Temple and Schur bounds for Ni₄ as a cubane

All 4 sites are Ni²⁺ (s = 1). H = Σ J Sᵢ·Sⱼ over 6 bonds (model values, cm⁻¹):
J = 14 on 1–2
J = 12 on 1–3, 2–3, 2–4, 3–4
J = 10 on 1–4
Bound E(S), the lowest energy of total spin S, and find the ground state's spin.

Bounds are rounded outwards (lower ones down, upper ones up), and the squared elements w and the terms of Schur's sum are rounded up. Errors and differences come from the printed numbers.

With S(…) summing spins, H is H₀ = 10 S₁·S₄ + 12 S(1,4)·S₃ + 12 S(1,3,4)·S₂ plus V = 2 S₁·S₂. If S(1,4) and S(1,3,4) have spins a and b, H₀ has Kambe's levels ε = −a(a+1) + 6 S(S+1) − 44. Also 2 S₁·S₂ ≥ −2×1×(1 + 1) = −4.

By Weyl, a sector's nth level is at least its nth ε − 4; ρ is this bound for n = 2. Its first Kambe state has ⟨H⟩ = η ≥ E, where each bond of V adds J × projection factors × the dot product of the groups it joins. V's squared elements w to other states follow from 6j symbols, and only nonzero ones are listed. Temple gives E ≥ η − Σw/(ρ − η) if η < ρ. The Schur complement gives E ≥ L if L < ρ and Σ w/(ε − 4 − L) ≤ η − L.

S = 0, 3 multiplets: (a, b) = (2, 1) at ε = −50, (1, 1) at −46, (0, 1) at −44.
  η = −50 + 2×(3/4)×(−2) = −53, and ρ = −50.
  To (1, 1) at −46: w = 2²×5/12 < 1.667
  Temple: E ≥ −53 − 1.667/3 ≥ −53.556.
  Schur: L = −53.48 works, as 1.667/3.48 ≤ 0.4791 ≤ 0.48.

S = 1, 6 multiplets: (a, b) = (2, 1) at ε = −38, (2, 2) at −38, (1, 0) at −34, (1, 1) at −34, …
  η = −38 + 2×(3/4)×(−1) = −39.5. The lowest ε is degenerate, so Weyl's E ≥ −42 stands.

Diagonalization certifies −53.2916 ≤ E(0) ≤ −53.2915. Errors from that upper end, relative to η − E ≈ −53 + 53.2915 = 0.2915, with Schur and Ritz keeping the lowest Kambe states exactly:
  Weyl: ≥ −54 (243%)
  Temple: ≥ −53.556 (91%)
  1 state: ≥ −53.48 (65%), ≤ −53 (100%)
  2 states: ≥ −53.314 (7.7%), ≤ −53.265 (9.1%)
Second-order perturbation theory, −53 − 1.667/4 ≈ −53.417, is too low by 43% of η − E.

For other spins Weyl gives E(2) ≥ −18 from (2, 1), E(3) ≥ 18 from (2, 2), E(4) ≥ 66 from (2, 3). So S = 0 is lowest, by between −42 + 53.2915 = 11.2915 and −39.5 + 53.2916 = 13.7916 cm⁻¹.